Order of two Bloch levels at Y in a rectangular lattice with plane group p2mg

A particle in the infinite continuum has H = −∇² + V, with

V = −0.3 C₁ − 0.4 C₂
C₁ = cos y
C₂ = sin x sin y

The coordinates are the phases bᵢ·r of the cell's reciprocal basis, so ∇² = ∂x² + 0.5∂y², with energies in units of ħ²b₁²/2m. Reciprocal vectors G = (h, j) have integer entries, and |G|² = h² + 0.5j².

At Bloch vector k = (0, 1/2), sector A is even under (x, y) → (−x + π, y) and (−x, −y). Sector B is even under (−x + π, y), and odd under (−x, −y). Bound their lowest levels, E_A and E_B, and Δ = E_B − E_A.

Bounds are rounded outwards (lower ones down, upper ones up). Percentages, and bounds on Δ for this V, come from the printed numbers.

Term by term V ≥ −(0.3×1 + 0.4×1) = −0.7, and subdividing the cell proves V ≥ v = −0.501.

Sector A has symmetrized waves of kinetic energy 0.125, 1.125, 1.125, …, of which six are needed.

function | kinetic energy t | mean square
f₁ = cos(y/2) | 0.125 | 1/2
f₂ = sin x sin(y/2) | 1.125 | 1/4
f₃ = cos(3y/2) | 1.125 | 1/2
f₄ = sin x sin(3y/2) | 2.125 | 1/4
f₅ = cos(5y/2) | 3.125 | 1/2
f₆ = sin x sin(5y/2) | 4.125 | 1/4

C₁f₁ = (1/2) f₁ + (1/2) f₃
C₂f₁ = (1/2) f₂ + (1/2) f₄
Vf₁ = −0.15 f₁ − 0.2 f₂ − 0.15 f₃ − 0.2 f₄
C₁f₃ = (1/2) f₁ + (1/2) f₅
C₂f₃ = −(1/2) f₂ + (1/2) f₆
Vf₃ = −0.15 f₁ + 0.2 f₂ − 0.15 f₅ − 0.2 f₆

So f₁ has energy θ = 0.125 − 0.15 = −0.025, and squared couplings (after normalization) w₂ = 0.2²/2 = 0.02, w₃ = 0.15² = 0.0225 and w₄ = 0.2²/2 = 0.02. Orthogonal to f₁ and f₃, H ≥ t + v ≥ 1.125 − 0.501 = 0.624. So E = −0.078 is a lower bound if the Schur complement of H − E on f₁ and f₃ is nonnegative. Each other function lowers that by at most the product of its couplings over t + v − E, which leaves 1/2 × [[a, b], [b, c]], with
a = 0.053 − 0.02/0.702 − 0.02/1.702 ≥ 0.01275
c = 1.203 − 0.02/0.702 − 0.0225/2.702 − 0.02/3.702 ≥ 1.16078
|b| = |−0.15 + 0.02/0.702| ≤ 0.12151
As a > 0 and ac ≥ b², E_A ≥ −0.078. From above, f₁ + u f₃ has energy (−0.025 − 0.3 u + 1.125 u²)/(1 + u²), and u = 0.13 gives E_A ≤ −0.0442.

Sector B starts at t = 0.125, 1.125, 1.125, …, of which six are needed.

function | t | mean square
g₁ = sin(y/2) | 0.125 | 1/2
g₂ = sin x cos(y/2) | 1.125 | 1/4
g₃ = sin(3y/2) | 1.125 | 1/2
g₄ = sin x cos(3y/2) | 2.125 | 1/4
g₅ = sin(5y/2) | 3.125 | 1/2
g₆ = sin x cos(5y/2) | 4.125 | 1/4

C₁g₁ = −(1/2) g₁ + (1/2) g₃
C₂g₁ = (1/2) g₂ − (1/2) g₄
Vg₁ = 0.15 g₁ − 0.2 g₂ − 0.15 g₃ + 0.2 g₄
C₁g₃ = (1/2) g₁ + (1/2) g₅
C₂g₃ = (1/2) g₂ − (1/2) g₆
Vg₃ = −0.15 g₁ − 0.2 g₂ − 0.15 g₅ + 0.2 g₆

Here θ = 0.125 + 0.15 = 0.275, and w₂ = 0.2²/2 = 0.02, w₃ = 0.15² = 0.0225 and w₄ = 0.2²/2 = 0.02. Keeping g₁ and g₃, with E = 0.174 below 1.125 − 0.501:
a = 0.101 − 0.02/0.45 − 0.02/1.45 ≥ 0.0427
c = 0.951 − 0.02/0.45 − 0.0225/2.45 − 0.02/3.45 ≥ 0.8915
|b| = |−0.15 − 0.02/0.45| ≤ 0.1945
As a > 0 and ac ≥ b², E_B ≥ 0.174. From above, g₁ + u g₃ has energy (0.275 − 0.3 u + 1.125 u²)/(1 + u²), and u = 0.17 gives E_B ≤ 0.250.

So far 0.2182 ≤ Δ ≤ 0.328, which already puts A lower. Now let P project on a sector's n functions of least kinetic energy, listed above or not. Ritz's upper bound ignores the rest. Schur's lower bound keeps the couplings to them, but lowers V to −0.501 among them. Aronszajn's lowers W = V + 0.501 ≥ 0 to WP(PWP)⁻¹PW, and also bounds the second level, which Temple's inequality needs.

sector | n | Ritz (upper) | Schur | Aronszajn | Temple | (upper − best lower)/splitting | time
A | 1 | −0.025 | −0.096 | −0.085 | −0.122 | 22% | 3 ms
A | 3 | −0.055 | −0.070 | −0.069 | −0.079 | 5.1% | 3 ms
A | 7 | −0.066782 | −0.066807 | −0.066807 | −0.066902 | 0.0091% | 3 ms
A | 16 | −0.06680483 | −0.06680484 | −0.06680484 | −0.06680487 | 3.6×10⁻⁶% | 4 ms
B | 1 | 0.275 | 0.168 | 0.181 | 0.095 | 34% | 3 ms
B | 3 | 0.2137 | 0.2051 | 0.2054 | 0.1945 | 3.0% | 3 ms
B | 7 | 0.20730 | 0.20718 | 0.20718 | 0.20656 | 0.044% | 3 ms
B | 16 | 0.20719340 | 0.20719337 | 0.20719337 | 0.20719306 | 1.1×10⁻⁵% | 4 ms

Hence 0.27399820 ≤ Δ ≤ 0.27399824, and A is lower. Among all the levels at this k (uncertified), E_A is band 1 and E_B is band 2.

First-order perturbation theory gives Δ = 0.3. Second order gives −0.025 − 0.0425/1 − 0.02/2 ≈ −0.0775 for A, which is provably too low, by about 3.9% of |Δ|. For B it gives 0.275 − 0.0425/1 − 0.02/2 ≈ 0.2225, which is provably too high, by about 5.6% of |Δ|.

By Hellmann–Feynman, ⟨C⟩ is a level's slope in that term's amplitude. The means in the converged states are uncertified, and the last column is proved.

term | mean in f₁ | in state A | in g₁ | in state B | Δ without the term
C₁ | 1/2 | 0.60 | −1/2 | −0.27 | [−0.000001, 0.000001]
C₂ | 0 | 0.11 | 0 | 0.20 | [0.293, 0.294]